Completing the square for H₇⁶⁺ as a hexagonal pyramid

Nuclei 1–6 (charge 1) are at height z = 0, 1.2 from the z axis, at azimuths 0°, 60°, …, 300°; nucleus 7 (charge 1) is at (0,0,1.2). They are held fixed. An electron in ℝ³, at distances r₁, …, r₇ from them, has H = −½Δ − 1/r₁ − … − 1/r₇ in atomic units. We bound its ground energy E from below by an inequality that holds point by point.

Bounds are rounded outwards (lower ones down, upper ones up). Gaps, and the percentages of them closed, come from the printed numbers.

For any real vector field F, ‖∇ψ + Fψ‖² ≥ 0 shows that E is at least the infimum of W = V + ½div F − ½|F|², V being H's potential. With unit vectors uᵢ pointing away from the nuclei, div uᵢ = 2/rᵢ. So F = u₁ + u₂ + u₃ + u₄ + u₅ + u₆ + u₇ cancels V exactly, but reaches |F| = 7 far away and proves only E ≥ −24.5.

The point group C₆v makes the sites within {1–6} equivalent. The distances are
site | to 1 | to 2 | to 3 | to 4 | to 5 | to 6 | to 7
1 | 0 | 1.2 | 2.08 | 2.4 | 2.08 | 1.2 | 1.70
7 | 1.70 | 1.70 | 1.70 | 1.70 | 1.70 | 1.70 | 0

Keep those cusps but let F = Σ fᵢuᵢ weaken with tᵢ = rᵢ/(rᵢ + 1.5). Then V + ½div F = Σ [(fᵢ − Zᵢ)/rᵢ + ½uᵢ·∇fᵢ], Zᵢ being the charges. Tuning the coefficients, and then searching among round ones nearby, gives
f₁ = 1 − 1.9t₁ − 4.2t₁² + 2.3t₁(t₂+t₆) + t₁(t₃+t₅) − 1.7t₁t₄ + 0.6t₁t₇,
f₇ = 1 − 1.6t₇ − 2.4t₇² + 0.5t₇(t₁+t₂+t₃+t₄+t₅+t₆),
and the others by symmetry. Far away every t is 1, so Σ fᵢ = 6×0.4 + 0 = 2.4 and W = −2.88. At some nearer points, in floating point, with W from the two rounded columns before it:
point | all tᵢ | all fᵢ | V + ½div F | ½F² | W
centroid | 0.45 0.45 0.45 0.45 0.45 0.45 0.41 | 0.40 0.40 0.40 0.40 0.40 0.40 0.50 | −4.903 | 0.013 | −4.916
midway 1–2 | 0.29 0.29 0.51 0.59 0.59 0.51 0.51 | 0.76 0.76 0.11 0.28 0.28 0.11 0.26 | −4.240 | 0.382 | −4.622
midway 1–7 | 0.36 0.44 0.53 0.56 0.53 0.44 0.36 | 0.62 0.38 0.22 0.27 0.22 0.38 0.63 | −4.476 | 0.351 | −4.827
midway 1–3 | 0.41 0.29 0.41 0.51 0.55 0.51 0.47 | 0.42 0.76 0.42 0.24 0.34 0.24 0.34 | −4.724 | 0.051 | −4.775
midway 1–4 | 0.44 0.44 0.44 0.44 0.44 0.44 0.44 | 0.41 0.41 0.41 0.41 0.41 0.41 0.41 | −4.824 | 0.083 | −4.907
At a nucleus W stays finite, but can depend on the direction of approach: −4.27 ± 0.43 at 1 and −4.43 ± 0.35 at 7. The lowest value that a search finds is −4.916, at the distances 1.2, 1.2, 1.2, 1.2, 1.2, 1.2, 0.99 from the nuclei. Points prove nothing between them, so interval arithmetic covers space, up to symmetry, with about 30000 boxes, and proves W ≥ −4.92 in all of them and beyond. Hence E ≥ −4.92.

W is concave in the coefficients, so tuning them is a convex problem. The proved floors below come from unrounded coefficients, tuned with a penalty on their size and a margin far away to spare boxes; the last column is the optimum without those, on sample points and uncertified. If ten million boxes give no proof, the penalty is raised, and the table counts only the last try. Gaps are measured from the top of −4.7265 ≤ E ≤ −4.7252, which 18 Sturmian shells give in 2.3 s.
terms in fᵢ | coefficients | E ≥ | gap/(−E) | boxes | time | optimum
tᵢ | 2 | −6.64 | 41% | 2000 | 0.4 s | −6.58
up to tᵢ² | 4 | −6.64 | 41% | 2000 | 0.3 s | −6.58
up to tᵢ⁴ | 8 | −5.18 | 9.6% | 30000 | 0.4 s | −5.17
up to tᵢ², tᵢtⱼ | 9 | −4.88 | 3.3% | 80000 | 1.1 s | −4.86
up to tᵢ³, tᵢtⱼ | 11 | −4.778 | 1.1% | 800000 | 5.0 s | −4.776
up to tᵢ⁴, tᵢtⱼ, tᵢ²tⱼ, tᵢtⱼ² | 23 | −4.752 | 0.57% | 2000000 | 12 s | −4.746

From the optimum −6.58, two more powers of tᵢ close 76% of the gap, and the products tᵢtⱼ instead close 93%. Leaving out one product and its symmetric partners lowers the optimum −4.86 to −5.19 for t₁t₇ (1.70 apart), but widens the fourth row's optimal gap by under a fifth for t₁t₂ (1.2 apart), t₁t₃ (2.08 apart) or t₁t₄ (2.4 apart).